Raising a lower bound with T1 and T2 operators, a few at a time: 6 electrons in 5 orbitals of the molecule N#CC1=CO1 with its N–C2 bond stretched to 1.60 Å

The molecule C₃HNO (SMILES N#CC1=CO1, with its heavy atoms numbered from the left), with its N–C2 bond stretched from 1.15 to 1.60 Å. Bond lengths in Å: C3–O 1.59. We keep 6 electrons in 5 localized RHF/6-31G* orbitals, and freeze the other 28. Filled in the mean field: 1 = s(N), 2 = sp(C3) − p(O), 3 = π(N–C2). Empty: 4 = π*(N–C2), 5 = σ*(C3–O).

Let a_p and b_p remove an up and a down electron from orbital p, and E_pq = a_p†a_q + b_p†b_q. Then H = Σ h_pq E_pq + ½ Σ (pq|rs) (E_pq E_rs − δ_qr E_ps) is defined by these rounded integrals, with h_pq = h_qp and (pq|rs) = (qp|rs) = (rs|pq). Any others are set to zero. That can drop small repulsion integrals, apart from their mean field, which we add to h. With that and the rounding, this H is only a model of the active space. Energies are in millihartree.
h11 = −2476, h22 = −1940, h33 = −1908, h44 = −1968, h55 = −1424, h12 = −10, h14 = −4, h15 = −3, h23 = −35, h24 = 40, h25 = −5, h34 = −141, h35 = 23, h45 = 58
(11|11) = 732, (11|22) = 133, (11|33) = 336, (11|44) = 587, (11|55) = 164, (22|22) = 653, (22|33) = 214, (22|44) = 169, (22|55) = 498, (33|33) = 444, (33|44) = 404, (33|55) = 306, (44|44) = 580, (44|55) = 219, (55|55) = 585
(13|13) = 24, (14|14) = 103, (23|23) = 7, (24|24) = 9, (25|25) = 110, (34|34) = 119, (35|35) = 39, (45|45) = 11
(11|15) = −4, (11|23) = −25, (11|24) = −43, (11|25) = 18, (11|34) = 159, (11|35) = −36, (11|45) = 3, (22|14) = 2, (22|15) = 4, (22|23) = 14, (22|24) = 49, (22|25) = −106, (22|34) = −39, (22|35) = 55, (22|45) = −31, (33|12) = 2, (33|23) = −5, (33|24) = −12, (33|25) = 44, (33|34) = −50, (33|35) = −47, (33|45) = 33, (44|15) = −3, (44|23) = −22, (44|24) = −36, (44|25) = 25, (44|34) = 101, (44|35) = −47, (44|45) = 15, (55|15) = 4, (55|23) = 32, (55|24) = 25, (55|25) = 38, (55|34) = −68, (55|35) = 66, (55|45) = −11
(12|13) = −5, (12|14) = −10, (12|25) = 2, (13|14) = 48, (13|15) = −2, (14|15) = −3, (23|24) = 2, (23|25) = 15, (23|34) = −12, (23|35) = 13, (23|45) = −2, (24|25) = −19, (24|34) = −17, (24|35) = 5, (24|45) = −3, (25|34) = −11, (25|35) = 9, (25|45) = 13, (34|35) = 8, (34|45) = −18, (35|45) = −16

E₀ is the lowest energy of this finite-basis H for 6 electrons with total spin 0. ⟨H⟩ is linear in the moments γ_pq = ⟨E_pq⟩ and Γ(pq|rs) = ⟨E_pq E_rs⟩ − δ_qr γ_ps, the spin-free one- and two-electron reduced density matrices (RDMs). As H is real, we can take the state to be real, with γ_pq = γ_qp and Γ(pq|rs) = Γ(rs|pq) = Γ(qp|sr). Minimizing ⟨H⟩ over all values of the moments that meet a chosen set of necessary conditions is a semidefinite program, and gives a lower bound (the variational 2-RDM method, or bootstrap).

Our operators are the excitations E_pq, the triplet excitations M_pq = √6 b_p†a_q, the singlet pairs S_pq = b_q a_p + b_p a_q, the triplet pairs T_pq = √6 a_q a_p, the hole pairs S† and T†, and c_p = √2 a_p and c†. The square roots only clear fractions. Averaging a state over all directions of its spin leaves γ and Γ unchanged, so we always do so, for trial states too. Then γ and Γ determine the averages of our operators' products, through ⟨a_p†a_q⟩ = γ_pq/2, ⟨a_p†b_r†b_s a_q⟩ = [2Γ(pq|rs) + Γ(ps|rq)]/6 and ⟨a_p†a_r†a_s a_q⟩ = [Γ(pq|rs) − Γ(ps|rq)]/6, and the same with a and b exchanged.

The N-representability conditions that we impose are:
- Sum rules, two for the number of electrons and one for the total spin: Σ γ_pp = 6, Σ_r Γ(pq|rr) = 5γ_pq and Σ_r Γ(pr|rq) = −γ_pq.
- The square O†O has ⟨O†O⟩ ≥ 0 for every real combination O of the operators in a chosen basis, so that their moment matrix ⟨A†B⟩ is positive semidefinite. It has a block for each type of operator, and the constant 1 counts as type E. Complete blocks give the P (S, T), Q (S†, T†) and G (E, M) conditions.

For a cubic operator O, the three-body terms cancel in the anticommutator {O†, O} = O†O + OO†, which we take as its square. So ⟨{O†, O}⟩ ≥ 0 is one more condition on the same moments (Erdahl). Cubic operators in the basis get blocks of their own, with entries ⟨{A†, B}⟩. The blocks Ec and Ma hold the products E_pq c_r (spin 1/2) and M_pq a_r (spin 3/2), and if complete they give the T2 condition. Sc and Ta hold S_pq c_r (spin 1/2) and T_pq a_r (spin 3/2), and give T1. Not all are independent, as S_pq c_r + S_qr c_p + S_rp c_q = 0.

This H is small enough to diagonalize, so we do that first. To make a trial state, we take the main kets of the exact lowest state, and optimize and round their amplitudes. This trial state, which we don't normalize, gives an upper bound. In its kets, pq creates the singlet pair a_p†b_q† + a_q†b_p†, and pp creates a_p†b_p†.
ψ = 1000|11 22 33⟩ − 209|11 22 44⟩ − 88|11 33 55⟩ + 83|11 22 34⟩ − 81|22 33 44⟩ − 43|11 23 44⟩ + 28|11 33 45⟩ − 27|11 24 33⟩ + 26|11 25 33⟩ + 21|11 44 55⟩ − 20|11 22 55⟩ − 16|11 22 35⟩ − 15|11 24 35⟩ − 13|11 33 44⟩ − 10|11 25 44⟩ − 10|11 34 55⟩ + 8|11 23 55⟩ + 6|11 25 34⟩ + 6|33 44 55⟩ + 5|11 35 44⟩ + 5|22 33 45⟩
Its energy is U ≈ −8196.658, and its correlation energy, counted from its first ket, is 48. The orbitals hold 1.99, 1.97, 1.90, 0.12 and 0.02 electrons. By the gap we mean U minus the lower bound, and by a gain or loss a rise or fall of the lower bound. We also use E₀ to judge our progress and decide when to stop.

We start with every linear and quadratic operator in the basis. The bound is then −8199.038.

At each step we look for single operators or small groups that would rule out the current minimizer, and shortlist them, mainly by cheap estimates that use ψ. We try each candidate by solving again, and keep the one that raises the bound most per operator. Those that we show or work through are picked afterwards: the winner, and a sample that favours large gains and violations. Choices are made before rounding, and ties or very near ties are broken arbitrarily. Gains, losses and computed bounds follow from the rounded gaps, so a very small gain or loss shows as zero. Moments, matrix entries, weights and other diagnostics are each rounded from unrounded values, so they can disagree in the last digits, or show as zero when small. Numbers are computed in floating point unless they are called proved. Proved bounds are rounded outwards, and the windows between them come from the printed numbers, as do percentages. By the minimizer we mean the optimal moments, taken near their analytic centre if they aren't unique.

The dual solution is a certificate: it writes ⟨H⟩ as the bound plus nonnegative terms, such as weighted squares. A term's slack is its value in ψ, so the slacks add up to the gap and show where the bound, or ψ, falls short. In a tight certificate, an operator's square can therefore have a large weight only if the operator nearly annihilates ψ. A certificate's split into squares isn't unique, so squares that we quote in different places can come from different splits. If a square averages to −v at the minimizer, forcing it up to zero should raise the bound by about kv²/2, where k is its stiffness. A new operator often gains more than that, since it allows other squares too. One extra solve gives the stiffness of every square: 1/k = gᵀ(∇²Φ)⁻¹g, where g is the gradient of that average with respect to the independent moments, and Φ = −μ Σ log det is the interior-point solver's barrier, summed over the blocks and scalar inequalities, at the central path's point with μ = gap/200.

Step 1. The gap is 2.380. We try 23 candidates, and show 11.
Terms with most slack, taking at most one from each block: the square of S35 + 0.47 S55 − 0.36 S45 + 0.25 S24 + … with weight 53 has 0.6; the square of E22 + 0.99 E55 + 0.39 E35 − 1.86 + … with weight 157 has 0.37.
(a) The minimizer has Γ(44|55) = 0.026 (0.005 in ψ) and Γ(55|55) = 0.023 (0.017 in ψ). For A = M52a5, B = M43a5 and C = M34a5,
⟨{A†, A}⟩ = 3γ55 − Γ(22|55) − 2Γ(25|52) − 3Γ(55|55) = 0.005
⟨{A†, B}⟩ = −2Γ(23|45) − Γ(25|43) = 0.044, ⟨{B†, B}⟩ = 3γ44 − 2Γ(33|44) + Γ(33|55) − Γ(34|43) − Γ(35|53) − 2Γ(44|55) − Γ(45|54) = 0.254
⟨{A†, C}⟩ = −2Γ(24|35) − Γ(25|34) = 0.115, ⟨{B†, C}⟩ = −3Γ(34|34) = 1.16, ⟨{C†, C}⟩ = 3γ33 − 2Γ(33|44) − 2Γ(33|55) − Γ(34|43) − Γ(35|53) + Γ(44|55) − Γ(45|54) = 5.60
So O = A − 0.7B + 0.1C has ⟨{O†, O}⟩ = −0.016, against 0.020 in ψ.
Adding M34a5, M43a5 and M52a5 would give the enlarged matrix the lowest eigenvalue −0.012, whose eigenvector's square has stiffness 5500, which suggests a gain of 0.40. They gain 0.349, though none of them helps alone.
(b) The minimizer has Γ(44|55) = 0.026 (0.005 in ψ). For A = M42a5, B = M32a3, C = M52a4 and D = M34a5,
⟨{A†, A}⟩ = 3γ44 − 2Γ(22|44) + Γ(22|55) − Γ(24|42) − Γ(25|52) − 2Γ(44|55) − Γ(45|54) = 0.006
⟨{A†, B}⟩ = −Γ(33|45) − 2Γ(34|53) = 0.014, ⟨{B†, B}⟩ = 3γ33 − Γ(22|33) − 2Γ(23|32) − 3Γ(33|33) = 0.04
⟨{A†, C}⟩ = −3Γ(45|45) = −0.047, ⟨{B†, C}⟩ = −Γ(33|45) − 2Γ(34|53) = 0.01, ⟨{C†, C}⟩ = 3γ55 + Γ(22|44) − 2Γ(22|55) − Γ(24|42) − Γ(25|52) − 2Γ(44|55) − Γ(45|54) = 0.32
⟨{A†, D}⟩ = −3Γ(24|34) = −0.25, ⟨{B†, D}⟩ = Γ(24|35) − Γ(25|34) = −0.15, ⟨{C†, D}⟩ = 3Γ(25|35) = −0.05, ⟨{D†, D}⟩ = 3γ33 − 2Γ(33|44) − 2Γ(33|55) − Γ(34|43) − Γ(35|53) + Γ(44|55) − Γ(45|54) = 5.60
So O = A − 0.2B + 0.2C + 0.04D has ⟨{O†, O}⟩ = −0.014, against 0.0060 in ψ.
Adding M32a3, M34a5, M42a5 and M52a4 would give eigenvalue −0.014 and stiffness 6100, so we expect 0.60. They gain 0.549.
Gains from other candidates: M22a4, M23a4 and M32a4 → 0.097; M23a4, M32a3 and M32a4 → 0.084; M34a5, M42a5 and M52a4 → 0.398; M42a5 and M43a5 → 0.049; S11c3, S35c4, S44c3 and S55c3 → 0.257; S22c5, S33c5 and S34c5 → 0.046; S22c5, S33c5, S35c2 and S44c5 → 0.444; S22c5, S33c5 and S44c5 → 0.173; S24c3, S33c5 and S35c4 → 0.114.
We keep M32a3, M34a5, M42a5 and M52a4. To see why M42a5 and M34a5 go together, note that (M42a5)†|11 23 44⟩ = (M34a5)†|11 22 33⟩. These kets have amplitudes −43 and 1000 in ψ, so they cancel in the adjoint of M42a5 + 0.043 M34a5. Its square averages to 0.0051 in ψ, against 0.015 for M42a5 alone. The new certificate has M34a5 in the square of M42a5 − 0.17 M32a3 + 0.11 M52a4 + 0.04 M34a5, with weight 74, and its cross terms with M34a5 supply −18 of the coefficient −34 of Γ(24|34) in ⟨H⟩.

Step 2. The gap is 1.831. We try 33 candidates, and show 9.
(a) The minimizer has Γ(22|34) = 0.232 (0.241 in ψ; coefficient −78 in ⟨H⟩) and Γ(23|42) = −0.109 (−0.116 in ψ; coefficient 4 in ⟨H⟩). For A = M32a3, B = M32a4 and C = M34a5,
⟨{A†, A}⟩ = 3γ33 − Γ(22|33) − 2Γ(23|32) − 3Γ(33|33) = 0.0417
⟨{A†, B}⟩ = Γ(22|34) − Γ(23|42) − 3Γ(33|34) = −0.1060, ⟨{B†, B}⟩ = 3γ33 − 2Γ(22|33) + Γ(22|44) − Γ(23|32) − Γ(24|42) − 2Γ(33|44) − Γ(34|43) = 0.255
⟨{A†, C}⟩ = Γ(24|35) − Γ(25|34) = −0.15, ⟨{B†, C}⟩ = Γ(23|35) + Γ(24|45) + 2Γ(25|33) − Γ(25|44) = 0.11, ⟨{C†, C}⟩ = 3γ33 − 2Γ(33|44) − 2Γ(33|55) − Γ(34|43) − Γ(35|53) + Γ(44|55) − Γ(45|54) = 5.59
So O = A + 0.4B + 0.02C has ⟨{O†, O}⟩ = −0.0043, against 0.0082 in ψ.
Adding M32a4 would give eigenvalue −0.0041 and stiffness 5400, so we expect 0.045. It gains 0.052.
(b) The minimizer has Γ(44|55) = 0.022 (0.005 in ψ). For A = M44a5, B = M52a5, C = M43a5 and D = M43a4,
⟨{A†, A}⟩ = 3γ44 − 3Γ(44|44) − Γ(44|55) − 2Γ(45|54) = 0.047
⟨{A†, B}⟩ = −2Γ(24|45) − Γ(25|44) = 0.0160, ⟨{B†, B}⟩ = 3γ55 − Γ(22|55) − 2Γ(25|52) − 3Γ(55|55) = 0.005
⟨{A†, C}⟩ = −3Γ(34|44) + Γ(34|55) − Γ(35|54) = 0.117, ⟨{B†, C}⟩ = −2Γ(23|45) − Γ(25|43) = 0.046, ⟨{C†, C}⟩ = 3γ44 − 2Γ(33|44) + Γ(33|55) − Γ(34|43) − Γ(35|53) − 2Γ(44|55) − Γ(45|54) = 0.263
⟨{A†, D}⟩ = 2Γ(34|45) + Γ(35|44) = 0.001, ⟨{B†, D}⟩ = 0, ⟨{C†, D}⟩ = Γ(33|45) − Γ(34|53) − 3Γ(44|45) = −0.011, ⟨{D†, D}⟩ = 3γ44 − Γ(33|44) − 2Γ(34|43) − 3Γ(44|44) = 0.010
So O = A + 0.7B − 0.6C − 0.4D has ⟨{O†, O}⟩ = −0.017, against 0.014 in ψ.
Adding M43a4, M43a5, M44a5 and M52a5 would give eigenvalue −0.019 and stiffness 3800, so we expect 0.69. They gain 0.809.
Gains from other candidates: M11a2 → 0.005; M22a5, M32a4, M43a4 and M44a5 → 0.481; M32a5 → 0.029; M43a4 → 0.051; M43a4, M43a5 and M44a5 → 0.582; M52a5 → 0.053; S23c5, S24c5, S35c2 and S55c3 → 0.182.
We keep M43a4, M43a5, M44a5 and M52a5.

Step 3. The gap is 1.022. We try 35 candidates, and show 9.
Slack in each block or other part of the certificate, leaving out any that rounds to zero: E 0.30, M 0.13, S 0.18, S† 0.16, T† 0.10, Ma 0.15.
The minimizer has γ35 = −0.020 (−0.026 in ψ; coefficient 46 in ⟨H⟩) and Γ(33|35) = −0.020 (−0.028 in ψ; coefficient −94 in ⟨H⟩). For A = M22a3, B = M32a5, C = M52a5 and D = M32a3,
⟨{A†, A}⟩ = 3γ22 − 3Γ(22|22) − Γ(22|33) − 2Γ(23|32) = 0.0143
⟨{A†, B}⟩ = −3Γ(23|53) = −0.0051, ⟨{B†, B}⟩ = 3γ33 − 2Γ(22|33) + Γ(22|55) − Γ(23|32) − Γ(25|52) − 2Γ(33|55) − Γ(35|53) = 0.0117
⟨{A†, C}⟩ = −Γ(23|55) − 2Γ(25|53) = 0.0077, ⟨{B†, C}⟩ = 3γ35 − 2Γ(22|35) − Γ(23|52) − 3Γ(35|55) = 0.0065, ⟨{C†, C}⟩ = 3γ55 − Γ(22|55) − 2Γ(25|52) − 3Γ(55|55) = 0.0101
⟨{A†, D}⟩ = 3γ23 − 3Γ(22|23) − 3Γ(23|33) = −0.0151, ⟨{B†, D}⟩ = Γ(22|35) − Γ(23|52) − 3Γ(33|35) = −0.0095, ⟨{C†, D}⟩ = −Γ(33|55) − 2Γ(35|53) = −0.0068, ⟨{D†, D}⟩ = 3γ33 − Γ(22|33) − 2Γ(23|32) − 3Γ(33|33) = 0.046
So O = A + B − 0.9C + 0.4D has ⟨{O†, O}⟩ = −0.0090, against 0.011 in ψ.
Adding M22a3 and M32a5 would give eigenvalue −0.0070 and stiffness 7600, so we expect 0.19. They gain 0.204, and separately they gain 0.038 and 0.032.
Other candidates:
add | lowest eigenvector of the enlarged matrix | eigenvalue −v | eigenvector's square in ψ | k | kv²/2 | gain
M22a3 | 0.7 M52a5 − 0.5 M22a3 + 0.3 M42a5 − 0.3 M43a5 + … | −0.0023 | 0.0011 | 7500 | 0.020 | 0.038
M22a5, M32a5, M42a3, M52a3 | 0.7 M32a5 − 0.4 M52a5 + 0.4 M32a3 + 0.3 M42a5 + … | −0.010 | 0.0009 | 5700 | 0.29 | 0.422
M22a5, M32a5, M52a3 | 0.7 M32a5 − 0.5 M52a5 + 0.3 M42a5 − 0.2 M22a5 + … | −0.0078 | 0.0017 | 7000 | 0.21 | 0.262
M23a5 | 0.6 M52a5 − 0.4 M43a4 − 0.4 M43a5 − 0.03 M23a5 + … | −0.00024 | 0.0013 | 110000 | 0.003 | 0.009
M32a5, M52a3 | 0.7 M32a5 − 0.5 M52a5 + 0.3 M42a5 + 0.3 M44a5 + … | −0.0066 | 0.0028 | 6700 | 0.15 | 0.163
M32a5, M53a5 | 0.5 M52a5 − 0.5 M32a5 − 0.5 M53a5 − 0.3 M43a4 + … | −0.0059 | 0.0013 | 8100 | 0.14 | 0.190
M33a4 | 0.6 M33a4 − 0.6 M52a5 + 0.4 M43a5 + 0.2 M42a5 + … | −0.0015 | 0.0029 | 6800 | 0.008 | 0.007
M54a5 | 0.6 M52a5 − 0.5 M54a5 − 0.4 M43a5 − 0.3 M43a4 + … | −0.0028 | 0.0023 | 7400 | 0.029 | 0.039
We keep M22a5, M32a5, M42a3 and M52a3.

Step 4. The gap is 0.600. We try 40 candidates, and show 8.
add | eigenvector | −v | in ψ | k | kv²/2 | gain
M11a4 | 0.6 M44a5 − 0.5 M11a4 − 0.4 M43a4 − 0.3 M43a5 + … | −0.00016 | 0.00049 | 86000 | 0.001 | 0.005
M11a5 | 0.9 M11a5 − 0.4 M32a5 − 0.3 M32a3 − 0.2 M42a5 + … | −0.00025 | 0.00026 | 58000 | 0.002 | 0.007
M12a5 | 0.6 M32a5 − 0.5 M52a5 + 0.5 M32a3 + 0.08 M12a5 + … | −0.00013 | 0.0013 | 190000 | 0.002 | 0.004
M22a4 | 0.7 M22a4 + 0.5 M42a5 + 0.3 M32a3 + 0.3 M43a5 + … | −0.0022 | 0.00072 | 9000 | 0.022 | 0.060
M22a4, M23a5, M32a4 | 0.5 M42a5 − 0.5 M32a5 − 0.4 M22a5 + 0.4 M22a4 + … | −0.0049 | 0.00039 | 9600 | 0.12 | 0.249
M23a5 | 0.7 M22a5 − 0.6 M42a5 + 0.3 M44a5 + 0.2 M23a5 + … | −0.0023 | 0.00043 | 22000 | 0.058 | 0.075
M32a4 | 0.7 M32a5 − 0.4 M32a4 − 0.3 M42a5 − 0.3 M52a5 + … | −0.0031 | 0.0010 | 13000 | 0.062 | 0.103
M53a5 | 0.6 M53a5 − 0.6 M42a5 + 0.4 M44a5 − 0.3 M43a5 + … | −0.0017 | 0.00030 | 26000 | 0.038 | 0.051
We keep M32a4, which takes two electrons from sp(C3) − p(O) and π*(N–C2) and puts one into π(N–C2). Note that M32a4|11 22 44⟩ = −M42a3|11 22 33⟩. These kets have amplitudes −209 and 1000 in ψ, so they cancel in M32a4 − 0.21 M42a3. Its square averages to 0.046 in ψ, against 0.29 for M32a4 alone. The new certificate has M32a4 in the square of M32a5 − 0.79 M44a5 − 0.75 M52a5 + 0.69 M32a3 − 0.36 M32a4 + …, with weight 24, and its cross terms with M32a4 supply −12 of the coefficient −78 of Γ(22|34) in ⟨H⟩.

Step 5. The gap is 0.497. We try 37 candidates, and show 8.
Terms with most slack: the square of M42a5 + 0.57 M44a5 − 0.38 M43a4 − 0.35 M32a3 + … with weight 60 has 0.06; the square of M34 + 0.36 M35 − 0.24 M44 − 0.19 M43 + … with weight 70 has 0.06; the square of S55 + 0.29 S44 − 0.11 S34 + 0.09 S33 + … with weight 60 has 0.06.
add | eigenvector | −v | in ψ | k | kv²/2 | gain
M11a3 | 0.6 M44a5 − 0.6 M32a3 + 0.4 M11a3 − 0.3 M43a5 + … | −0.00018 | 0.00037 | 120000 | 0.002 | 0.007
M11a5 | 0.8 M11a5 − 0.4 M32a5 + 0.3 M44a5 − 0.2 M32a3 + … | −0.00040 | 0.00018 | 42000 | 0.003 | 0.012
M13a4 | 0.7 M44a5 − 0.4 M43a4 − 0.4 M43a5 + 0.05 M13a4 + … | −0.000093 | 0.00070 | 230000 | 0.001 | 0.001
M22a3 | 0.7 M22a3 − 0.5 M42a5 + 0.3 M22a5 − 0.2 M52a5 + … | −0.0029 | 0.00055 | 24000 | 0.10 | 0.118
M22a4 | 0.7 M22a4 + 0.4 M42a5 + 0.3 M32a4 + 0.3 M32a3 + … | −0.0035 | 0.00049 | 6800 | 0.042 | 0.083
M23a4 | 0.6 M23a4 − 0.5 M52a5 + 0.4 M43a4 − 0.3 M42a5 + … | −0.0012 | 0.00082 | 12000 | 0.009 | 0.026
M23a5 | 0.8 M22a5 − 0.5 M42a5 + 0.2 M23a5 − 0.2 M32a5 + … | −0.0030 | 0.00044 | 21000 | 0.095 | 0.112
M23a5, M33a5 | 0.6 M22a5 − 0.6 M33a5 − 0.5 M42a5 + 0.2 M23a5 + … | −0.0047 | 0.00032 | 9600 | 0.11 | 0.127
We keep M22a3, which takes two electrons from sp(C3) − p(O) and π(N–C2) and puts one into sp(C3) − p(O). The new certificate has M22a3 in the square of M22a3 − 0.73 M42a5 − 0.43 M52a5 + 0.3 M22a5 + …, with weight 37, and its cross terms with M22a3 supply 32 of the coefficient 64 of Γ(23|55) in ⟨H⟩.

Step 6. The gap is 0.379. We try 39 candidates, and show 6.
add | eigenvector | −v | in ψ | k | kv²/2 | gain
M12a5 | 0.7 M32a5 − 0.5 M52a5 + 0.4 M32a3 + 0.1 M12a5 + … | −0.00026 | 0.00050 | 81000 | 0.003 | 0.007
M22a4 | 0.7 M22a4 + 0.5 M42a5 + 0.3 M22a3 + 0.2 M43a4 + … | −0.0021 | 0.00018 | 4900 | 0.011 | 0.027
M23a4 | 0.5 M23a4 − 0.5 M44a5 − 0.3 M52a5 + 0.3 M43a4 + … | −0.0010 | 0.00051 | 14000 | 0.007 | 0.021
M23a5 | 0.9 M22a5 − 0.4 M42a5 − 0.2 M32a5 + 0.2 M23a5 + … | −0.0016 | 0.00027 | 22000 | 0.028 | 0.042
M24a5 | 0.6 M42a5 + 0.5 M44a5 + 0.4 M52a5 + 0.03 M24a5 + … | −0.0017 | 0.00029 | 17000 | 0.025 | 0.044
M33a4 | 0.7 M33a4 − 0.3 M22a3 + 0.3 M22a5 + 0.3 M44a5 + … | −0.00063 | 0.00011 | 28000 | 0.006 | 0.008
We keep M24a5, which takes two electrons from π*(N–C2) and σ*(C3–O) and puts one into sp(C3) − p(O).

Step 7. The gap is 0.335. We try 33 candidates, and show 7.
Terms with most slack: the square of S55 + 0.31 S44 − 0.14 S34 + 0.1 S33 + … with weight 63 has 0.06; the square of M34 + 0.37 M35 − 0.3 M55 − 0.25 M44 + … with weight 65 has 0.05; the square of M42a5 − 0.35 M22a3 − 0.21 M22a5 + 0.2 M52a5 + … with weight 96 has 0.044.
add | eigenvector | −v | in ψ | k | kv²/2 | gain
M13a5 | 0.7 M32a5 − 0.5 M52a5 − 0.3 M22a5 − 0.017 M13a5 + … | −0.000077 | 0.00024 | 420000 | 0.001 | 0.003
M22a4 | 0.8 M22a4 + 0.5 M42a5 + 0.2 M22a3 + 0.1 M43a4 + … | −0.0020 | 0.00013 | 4300 | 0.009 | 0.043
M23a4 | 0.7 M23a4 + 0.4 M32a3 − 0.3 M22a5 + 0.3 M32a4 + … | −0.0012 | 0.00038 | 11000 | 0.008 | 0.020
M23a5 | 0.9 M22a5 − 0.2 M32a4 − 0.2 M32a3 + 0.2 M23a5 + … | −0.0011 | 0.00012 | 28000 | 0.017 | 0.026
M31a2 | 0.7 M32a5 − 0.4 M52a5 + 0.3 M32a3 + 0.03 M31a2 + … | −0.00018 | 0.00034 | 230000 | 0.004 | 0.007
M33a4 | 0.7 M33a4 − 0.4 M32a5 + 0.3 M22a5 − 0.3 M22a3 + … | −0.00090 | 0.000069 | 31000 | 0.013 | 0.022
M42a4 | 0.5 M42a5 − 0.5 M32a3 − 0.5 M42a4 − 0.3 M22a3 + … | −0.00029 | 0.00010 | 46000 | 0.002 | 0.008
We keep M22a4, which takes two electrons from sp(C3) − p(O) and π*(N–C2) and puts one into sp(C3) − p(O). Note that M22a4|11 23 44⟩ = M42a3|11 22 33⟩. These kets have amplitudes −43 and 1000 in ψ, so they cancel in M22a4 + 0.043 M42a3. Its square averages to 0.0051 in ψ, against 0.015 for M22a4 alone. The new certificate has M22a4 in the square of M22a4 + 0.1 M43a4 + 0.09 M32a5 − 0.08 M22a3 + …, with weight 69.

Step 8. The gap is 0.292. We try 38 candidates, and show 9.
Gains from some candidates: M11a5 → 0.017; M12a5 → 0.013; M23a4 → 0.045; M23a5 and M33a5 → 0.054; M23a5, M33a5 and M53a5 → 0.063; M33a4 → 0.038; M42a4 → 0.012; M53a4 → 0.007; M54a5 → 0.006.
We keep M23a4, which takes two electrons from π(N–C2) and π*(N–C2) and puts one into sp(C3) − p(O). Since M23a4 puts an electron into the nearly full sp(C3) − p(O), and its adjoint puts an electron into the nearly full π(N–C2), both nearly annihilate ψ, and its square averages to only 0.0092 there. The new certificate has M23a4 in the square of M22a4 + 0.77 M32a5 + 0.63 M44a5 + 0.56 M23a4 + …, with weight 32.

Step 9. The gap is 0.247. We try 39 candidates, and show 9.
Terms with most slack: the square of S55 + 0.29 S44 + 0.24 S45 + 0.15 S25 + … with weight 54 has 0.044; the square of M42a5 + 0.48 M22a4 + 0.25 M32a5 + 0.24 M44a5 + … with weight 80 has 0.034; the square of M34 − 0.38 M44 + 0.33 M35 − 0.27 M22 + … with weight 69 has 0.033.
add | eigenvector | −v | in ψ | k | kv²/2 | gain
M11a3 | 0.5 M32a3 + 0.3 M52a5 − 0.3 M22a3 − 0.3 M11a3 + … | −0.000087 | 0.00011 | 230000 | 0.001 | 0.002
M21a4 | 0.7 M22a4 − 0.5 M44a5 − 0.3 M32a3 − 0.06 M21a4 + … | −0.000069 | 0.00015 | 250000 | 0.001 | 0.002
M23a5 | 0.7 M22a5 − 0.4 M42a5 − 0.3 M32a5 + 0.1 M23a5 + … | −0.00049 | 0.000046 | 49000 | 0.006 | 0.015
M23a5, M33a5 | 0.8 M33a5 − 0.4 M22a5 + 0.3 M32a5 − 0.2 M23a5 + … | −0.0018 | 0.00005 | 14000 | 0.023 | 0.040
M31a2 | 0.7 M32a5 − 0.4 M52a5 + 0.3 M32a3 + 0.03 M31a2 + … | −0.00021 | 0.00030 | 220000 | 0.005 | 0.009
M33a4 | 0.6 M33a4 + 0.5 M44a5 − 0.4 M22a4 + 0.2 M22a5 + … | −0.00081 | 0.00010 | 48000 | 0.016 | 0.032
M33a4, M33a5 | 0.7 M33a4 − 0.4 M33a5 − 0.3 M22a4 − 0.3 M32a5 + … | −0.0013 | 0.00015 | 36000 | 0.030 | 0.043
M33a4, M33a5, M53a5 | 0.6 M33a4 − 0.5 M33a5 + 0.3 M53a5 − 0.2 M22a4 + … | −0.0015 | 0.00021 | 33000 | 0.037 | 0.051
M53a5 | 0.4 M53a5 − 0.4 M42a5 − 0.4 M52a5 − 0.4 M32a3 + … | −0.00011 | 0.00015 | 160000 | 0.001 | 0.002
We keep M33a4, which takes two electrons from π(N–C2) and π*(N–C2) and puts one into π(N–C2).

Step 10. The gap is 0.215. We try 37 candidates, and show 7.
add | eigenvector | −v | in ψ | k | kv²/2 | gain
M11a5 | 0.6 M11a5 + 0.4 M44a5 − 0.4 M32a5 + 0.3 M52a5 + … | −0.00025 | 0.000050 | 95000 | 0.003 | 0.011
M12a5 | 0.7 M32a5 − 0.4 M52a5 + 0.3 M32a3 + 0.2 M12a5 + … | −0.00048 | 0.00055 | 38000 | 0.004 | 0.011
M21a4 | 0.7 M44a5 − 0.4 M22a4 + 0.3 M23a4 + 0.05 M21a4 + … | −0.000049 | 0.00013 | 330000 | <0.001 | 0.002
M23a5 | 0.7 M42a5 − 0.5 M22a5 + 0.3 M52a5 − 0.1 M23a5 + … | −0.00022 | 0.00010 | 70000 | 0.002 | 0.006
M23a5, M33a5 | 0.8 M33a5 + 0.3 M43a4 + 0.2 M43a5 − 0.2 M22a5 + … | −0.00057 | 0.000059 | 49000 | 0.008 | 0.023
M23a5, M33a5, M53a5 | 0.8 M33a5 − 0.4 M53a5 + 0.3 M43a5 − 0.2 M33a4 + … | −0.00095 | 0.00010 | 22000 | 0.010 | 0.029
M33a5, M53a5 | 0.6 M33a5 − 0.5 M53a5 − 0.4 M33a4 − 0.3 M22a3 + … | −0.00071 | 0.00018 | 42000 | 0.011 | 0.019
We keep M23a5 and M33a5. The new certificate has M23a5 in the square of M33a5 + 0.57 M42a5 − 0.48 M22a4 − 0.26 M23a5 + …, with weight 33, and its cross terms with M23a5 supply −52 of the coefficient −70 of γ23 in ⟨H⟩.

In tables, O combines the new operators, and perhaps some already in the basis, so that its square has a negative average at the minimizer.

Steps 11 and 12, showing only what we keep:
step | gap | add | O | ⟨{O†, O}⟩ | in ψ | gain
11 | 0.192 | M12a5 | (no short one found with round coefficients and a sizeable violation) | – | – | 0.009
12 | 0.183 | S23c1, S33c1, S35c1, S44c1, S45c1 | S44c1 + 0.4 S45c1 + 0.2 S33c1 − 0.1 S35c1 − 0.08 S23c1 | −0.0027 | 0.0011 | 0.049

With 26 operators added, the bound is −8196.792 and the gap is 0.134. We stop here, because little is left to gain in this way.

To judge what completing one block would gain, we can add up kv²/2 over the negative eigenvectors that it would have at the last minimizer:
block | lowest eigenvalue | Σ kv²/2 | gain
Ec | −0.0012 | 0.043 | 0.097
Ma | −0.0016 | 0.011 | 0.027
Sc | −0.0012 | 0.012 | 0.040
Ta | 0 | 0 | 0.000
Completing every cubic block would leave a gap of 0.034.

To see which of the first 11 choices still matter, we take each out of the final basis in turn:
operators | gain when added | loss if removed now
M32a3, M34a5, M42a5, M52a4 | 0.549 | 0.442
M43a4, M43a5, M44a5, M52a5 | 0.809 | 0.409
M22a5, M32a5, M42a3, M52a3 | 0.422 | 0.473
M32a4 | 0.103 | 0.083
M22a3 | 0.118 | 0.033
M24a5 | 0.044 | 0.028
M22a4 | 0.043 | 0.017
M23a4 | 0.045 | 0.018
M33a4 | 0.032 | 0.019
M23a5, M33a5 | 0.023 | 0.009
M12a5 | 0.009 | 0.008

The sum-of-squares certificate for the conditions that we chose, rounded to rational numbers and verified in exact arithmetic, proves E₀ ≥ −8196.792. These are some of its main squares:
weight | operator | slack
74 | M42a5 + 0.34 M32a5 + 0.33 M22a3 − 0.21 M22a5 + … | 0.007
54 | M32a5 − 0.62 M52a5 − 0.56 M33a4 − 0.38 M22a4 + … | 0.006
36 | M44a5 + 0.54 M23a4 + 0.37 M32a4 − 0.36 M22a3 + … | 0.005
32 | S44c1 + 0.44 S45c1 + 0.21 S33c1 − 0.16 S35c1 + … | 0.017
22 | M33a4 + 0.79 M22a3 − 0.64 M33a5 − 0.27 M43a4 + … | 0.003
12 | M33a5 + 0.36 M43a4 + 0.29 M43a5 − 0.28 M22a5 + … | 0.0005
Note that S44c1|11 22 44⟩ = S33c1|11 22 33⟩. These kets have amplitudes −209 and 1000 in ψ, so they cancel in S44c1 + 0.21 S33c1. Its square averages to 0.030 in ψ, against 0.36 for S44c1 alone.

With the trial state, we have proved −8196.792 ≤ E₀ ≤ −8196.658, a window of 0.134, or 0.28% of ψ's correlation energy. Our earlier diagonalization gave E₀ ≈ −8196.691, so the lower bound is off by 0.101 and the upper by 0.033.